Spin conditions in density-matrix bounds: ZnGe, (4e, 6o)

The bond length is set to 2.44 Å. H is the Coulomb Hamiltonian of 4 electrons in the 6 natural orbitals of a CASSCF/def2-SVP solution, averaged equally over ³A₂ and ¹A₂, with 29 inner orbitals (15 a₁, 2 a₂, 6 b₁, 6 b₂) kept full. This finite model is defined by its integrals in double precision, and its lower bounds say nothing about the continuum.

Orbitals (C2v labels; main atomic weights):
1 (a₁): σ; Zn 4s 60%, Ge 4p 29%
2 (b₁), 3 (b₂): Ge 4pπ
4 (a₁): mixed σ; Ge 4p 57%, Zn 4s 23%
5 (b₁), 6 (b₂): Zn 4pπ

The determinant Φ with occupations |211000⟩ and unpaired spins up lies at −3852.6133 hartree. E is H's lowest triplet eigenvalue, in millihartree (mEh) from there, and −E will be called the correlation energy. How much does each way of imposing the spin tighten the lower bound, and can the bounds order the triplet and the singlet of this H?

Energy bounds are rounded outwards (lower ones down, upper ones up). The gaps and percentages that follow come from the printed numbers.

⟨H⟩ is linear in the one- and two-electron density matrices (the moments), so its minimum under conditions that every state obeys is a lower bound, here certified in interval arithmetic. The minimizing moments are called the optimum. With annihilators a, occupations n = a†a and their total N, ⟨B†B⟩ ≥ 0 for any linear combination B of monomials aa (D), a†a† (Q) or a†a (G). For aaa (T1) or a†aa (T2), the three-electron terms cancel in ⟨B†B + BB†⟩ ≥ 0. T2′ is ⟨B†B + CC†⟩ ≥ 0, where C is of type a†aa and B adds single annihilators to it.

Full CI (28 ³A₂ functions) gives a state Ψ with the leading weights |211000⟩ 0.913, |011200⟩ 0.042, |111100⟩ 0.019, |101110⟩ 0.0061, |110101⟩ 0.0061, |011020⟩ 0.0056 and occupations 1.861, 0.992, 0.992, 0.115, 0.019, 0.019. Ψ proves E ≤ −36.799 and is numerically exact, so a lower bound's gap to that is its own slack. The lowest singlet (¹A₁, led by |220000⟩ 0.464, |202000⟩ 0.464) is at most −1.312 and the lowest quintet (⁵A₂, led by |111100⟩ 0.997, |100111⟩ 0.0026) is at most 33.8.

With only ⟨X(N − 4)⟩ = 0, for X = 1 or a†a, every spin is admitted. ⟨X(S_z − 1)⟩ = 0 admits every S ≥ 1. ⟨S²⟩ = 2 on spin-averaged moments admits mixtures, such as 2/3 singlet and 1/3 quintet (2/3×0 + 1/3×6 = 2). Those trial states give 2/3×(−1.312) + 1/3×33.8 ≈ 10.4, which is above E, so this mixture does no harm. One can also fix ⟨S²⟩ together with any S_z of the triplet. In the top component, S_z = 1, which is Ψ's and has 3 ↑ and 1 ↓ electrons, ⟨S₋S₊⟩ = 2 − 1×2 = 0, so ⟨XS₊⟩ = 0 as well.

Lower bounds on E, with gaps over the correlation energy:
imposed | moments | DQG | DQG+T1 | DQG+T1+T2′ | seconds | ⟨S²⟩ at DQG
no spin | 120 | −43.06 (17%) | −41.53 (13%) | −37.391 (1.6%) | 0.08/0.1/0.4 | 1.97
S², averaged | 120 | −43.02 (17%) | −40.85 (11%) | −37.347 (1.5%) | 0.08/0.1/0.4 | 2.00
S_z = 1 alone | 276 | −37.530 (2.0%) | −37.271 (1.3%) | −36.819 (0.054%) | 0.2/0.3/1.4 | 2.02
S², S_z = 0 | 276 | −42.48 (15%) | −40.51 (10%) | −37.206 (1.1%) | 0.2/0.3/1.4 | 2.00
S², S_z = 1, S₊ | 276 | −37.412 (1.7%) | −37.252 (1.2%) | −36.813 (0.038%) | 0.2/0.3/1.5 | 2.00

The top component closes 90% of the averaged DQG gap.

With S_z = 1 alone, the DQG optimum breaks ⟨XS₊⟩ = 0 for X = a†₄↓a₄↑.
term of XS₊ | Ψ | that optimum
a†₁↑a†₄↓a₄↑a₁↓ | −0.001 | 0.000
a†₂↑a†₄↓a₄↑a₂↓ | −0.005 | −0.003
a†₃↑a†₄↓a₄↑a₃↓ | −0.005 | −0.003
n₄↓ − n₄↑n₄↓ | 0.014 | 0.016
a†₄↓a†₅↑a₅↓a₄↑ | −0.001 | −0.001
a†₄↓a†₆↑a₆↓a₄↑ | −0.001 | −0.001
sum | 0.001 (0 before rounding) | 0.008

Even in the top component, the DQG optimum violates T1, for example on orbitals 2, 3 [Ge 4pπ] and 5, 6 [Zn 4pπ]. Take B₁ = a₆↑a₅↑a₃↓, B₂ = a₅↑a₃↓a₃↑ and B₃ = a₃↓a₃↑a₂↑ (braces are anticommutators).
rounded mean of | Ψ | DQG
{B₁†, B₁} = n₃↓n₅↑n₆↑ + (1−n₃↓)(1−n₅↑)(1−n₆↑) = 1 − n₃↓ − n₅↑ − n₆↑ + n₃↓n₅↑ + n₃↓n₆↑ + n₅↑n₆↑ | 0.9703 | 0.9678
{B₂†, B₂} = n₃↑n₃↓n₅↑ + (1−n₃↑)(1−n₃↓)(1−n₅↑) | 0.0065 | 0.0095
{B₃†, B₃} = n₂↑n₃↑n₃↓ + (1−n₂↑)(1−n₃↑)(1−n₃↓) | 0.0016 | 0.0016
{B₁†, B₂} = [n₃↓n₅↑ − (1−n₃↓)(1−n₅↑)]a†₆↑a₃↑ = −(1 − n₃↓ − n₅↑)a†₆↑a₃↑ | −0.0226 | −0.0193
{B₁†, B₃} = [n₃↓ + (1−n₃↓)]a†₅↑a†₆↑a₃↑a₂↑ = a†₅↑a†₆↑a₃↑a₂↑ | 0.0322 | 0.0396
{B₂†, B₃} = [n₃↑n₃↓ − (1−n₃↑)(1−n₃↓)]a†₅↑a₂↑ = −(1 − n₃↑ − n₃↓)a†₅↑a₂↑ | 0.0003 | 0.0012
For B = B₁ + 4B₂ − 18B₃, the last column gives ⟨B†B + BB†⟩ = 0.9678 + 16×0.0095 + 324×0.0016 − 8×0.0193 − 36×0.0396 − 144×0.0012 = −0.1146, against 0.2095 in Ψ. Alone, this 3×3 block gives E ≥ −37.408, closing 0.7% of the gap.

There too, the DQG optimum violates T2, for example on orbitals 2 [Ge 4pπ] and 5 [Zn 4pπ]. Take B₁ = a†₂↓a₅↑a₂↑ and B₂ = a†₅↓a₅↑a₂↑.
rounded mean of | Ψ | DQG
{B₁†, B₁} = n₂↑(1−n₂↓)n₅↑ + (1−n₂↑)n₂↓(1−n₅↑) = n₂↓ − n₂↑n₂↓ + n₂↑n₅↑ − n₂↓n₅↑ | 0.0102 | 0.0097
{B₂†, B₂} = n₂↑n₅↑(1−n₅↓) + (1−n₂↑)(1−n₅↑)n₅↓ | 0.0007 | 0.0001
{B₁†, B₂} = −[n₂↑n₅↑ − (1−n₂↑)(1−n₅↑)]a†₅↓a₂↓ = (1 − n₂↑ − n₅↑)a†₅↓a₂↓ | −0.0027 | −0.0027
For B = B₁ + 3B₂, the last column gives ⟨B†B + BB†⟩ = 0.0097 + 9×0.0001 − 6×0.0027 = −0.0056, against 0.0003 in Ψ. Alone, this 2×2 block gives E ≥ −37.400, closing 2.0% of the gap.

With averaged moments, the DQG optimum violates T1, for example on orbitals 1 [σ], 2 [Ge 4pπ] and 4 [mixed σ]. Take B₁ = a₄↓a₄↑a₂↑, B₂ = a₄↓a₂↑a₁↑ and B₃ = a₄↑a₂↓a₁↑.
rounded mean of | averaged Ψ | DQG
{B₁†, B₁} = n₂↑n₄↑n₄↓ + (1−n₂↑)(1−n₄↑)(1−n₄↓) = 1 − n₂↑ − n₄↑ − n₄↓ + n₂↑n₄↑ + n₂↑n₄↓ + n₄↑n₄↓ | 0.485 | 0.488
{B₂†, B₂} = n₁↑n₂↑n₄↓ + (1−n₁↑)(1−n₂↑)(1−n₄↓) | 0.016 | 0.014
{B₃†, B₃} = n₁↑n₂↓n₄↑ + (1−n₁↑)(1−n₂↓)(1−n₄↑) | 0.015 | 0.005
{B₁†, B₂} = −[n₂↑n₄↓ − (1−n₂↑)(1−n₄↓)]a†₄↑a₁↑ = (1 − n₂↑ − n₄↓)a†₄↑a₁↑ | 0.033 | 0.034
{B₁†, B₃} = −[n₄↑ + (1−n₄↑)]a†₂↑a†₄↓a₂↓a₁↑ = −a†₂↑a†₄↓a₂↓a₁↑ | −0.053 | −0.060
{B₂†, B₃} = [n₁↑ + (1−n₁↑)]a†₂↑a†₄↓a₄↑a₂↓ = a†₂↑a†₄↓a₄↑a₂↓ | −0.004 | 0.010
For B = B₁ − 3B₂ + 4B₃, the last column gives ⟨B†B + BB†⟩ = 0.488 + 9×0.014 + 16×0.005 − 6×0.034 − 8×0.060 − 24×0.010 = −0.230, against 0.343 in the averaged Ψ.

The singlet is bounded with averaged moments and ⟨S²⟩ = 0. With the top component's bounds and the two trial energies, that encloses its height above the triplet.
conditions | singlet ≥ | at least | at most
DQG | −5.82 | −5.82 − (−36.799) = 30.979 | −1.312 − (−37.412) = 36.100
DQG+T1 | −5.41 | −5.41 − (−36.799) = 31.389 | −1.312 − (−37.252) = 35.940
DQG+T1+T2′ | −1.866 | −1.866 − (−36.799) = 34.933 | −1.312 − (−36.813) = 35.501
DQG proves that the triplet is the lower of the two in these orbitals, and the last rung pins the splitting to a width of 0.568, or 1.6% of the trial energies' difference.